A stack of three layers of electrons and holes

Fermions with the Coulomb interaction fill parallel planes, each with density 1/(πr_s²) and a neutralizing background in that plane, with no tunnelling. In Hartree units, we bound the ground-state energy per particle, ε, for d = 4, 8 and 20.

Layer | Height z | Charge | r_s | Flavours | Principal masses
1 | 0 | −1 | 10 | 6 | 0.5, 1
2 | d | 1 | 8 | 4 | 1, 2
3 | 2d | 1 | 6 | 2 | 5

Bounds on ε are rounded outwards (lower ones down, upper ones up). Gaps and the trial's gain come from the printed numbers.

A layer with ν flavours has kinetic energy at least t = 1/(ν m r_s²), and its Fermi sea has the exchange energy −8/(3π√ν r_s), with m the masses' geometric mean and exchange reduced by the ellipse. From above, each layer is independently a sea, a polarized sea or a crystal (a polarized determinant of Gaussians on a triangular lattice). Let x be its share of the particles.

Layer | Share x | t | Exchange | Best state | Kinetic | Potential
1 | 144/769 | 0.002357 | −0.0344 | crystal | 0.0190 | −0.0918
2 | 225/769 | 0.002762 | −0.0527 | crystal | 0.0203 | −0.1218
3 | 400/769 | 0.002778 | −0.100 | crystal | 0.0154 | −0.1713
So Σxt = 0.00269 and ε ≤ −0.124.

From below (Onsager, Lieb–Narnhofer), smear each charge of layer i, and its background, over a ball of radius Rᵢ, and let zᵢⱼ be the layers' distances. By Newton's theorem that can only lower repulsion, and leaves attraction alone if Rᵢ + Rⱼ ≤ zᵢⱼ. The smeared energy is positive, once the self-energies 3x/(5R) are added. A sheet's potential is −2πn|z|, so unsmearing the backgrounds costs xᵢ⟨|zᵢⱼ + h − h′| − zᵢⱼ⟩/r_s,j² for each ordered pair of layers, h and h′ being heights in their balls. Within a layer that's 18xR/(35r_s²). For hollow shells 3/5 and 18/35 become 1/2 and 2/3.

d = 4 | 1 | 2 | 3
R | 1.81 | 2.19 | 5.8
R/r_s | 0.18 | 0.27 | 0.97
self-energy | 0.06207 | 0.08016 | 0.05381
own background | 0.00174 | 0.00515 | 0.04310
Opposite charges about touch for 1–2 (1.81 + 2.19 ≤ 4). The overlap 2–3 (2.19 + 5.8 > 4) costs 0.00234. So ε ≥ 0.00269 − 0.19604 − 0.04999 − 0.00234, which certifies −0.246.

d = 8 | 1 | 2 | 3
R | 3.7 | 4.3 | 6.4
R/r_s | 0.37 | 0.54 | 1.1
self-energy | 0.03037 | 0.04083 | 0.04876
own background | 0.00356 | 0.01011 | 0.04756
Opposite charges about touch for 1–2 (3.7 + 4.3 ≤ 8). The overlap 2–3 (4.3 + 6.4 > 8) costs 0.00010. So ε ≥ 0.00269 − 0.11996 − 0.06123 − 0.00010, which certifies −0.179.

d = 20 | 1 | 2 | 3
R | 10.8 | 8.6 | 6.5
R/r_s | 1.1 | 1.1 | 1.1
self-energy | 0.01040 | 0.02041 | 0.04801
own background | 0.01040 | 0.02022 | 0.04830
Opposite charges about touch for 1–2 (10.8 + 8.6 ≤ 20). No two layers' balls overlap. So ε ≥ 0.00269 − 0.07882 − 0.07892, which certifies −0.156.

ε ≥ | d = 4 | d = 8 | d = 20
equal shells | −0.276 (R = 2) | −0.179 (R = 4) | −0.165 (R = 6)
unequal shells | −0.229 | −0.175 | −0.162
unequal balls | −0.246 | −0.179 | −0.156
best gap/0.127, the trial's gain over Σxt | 83% | 40% | 25%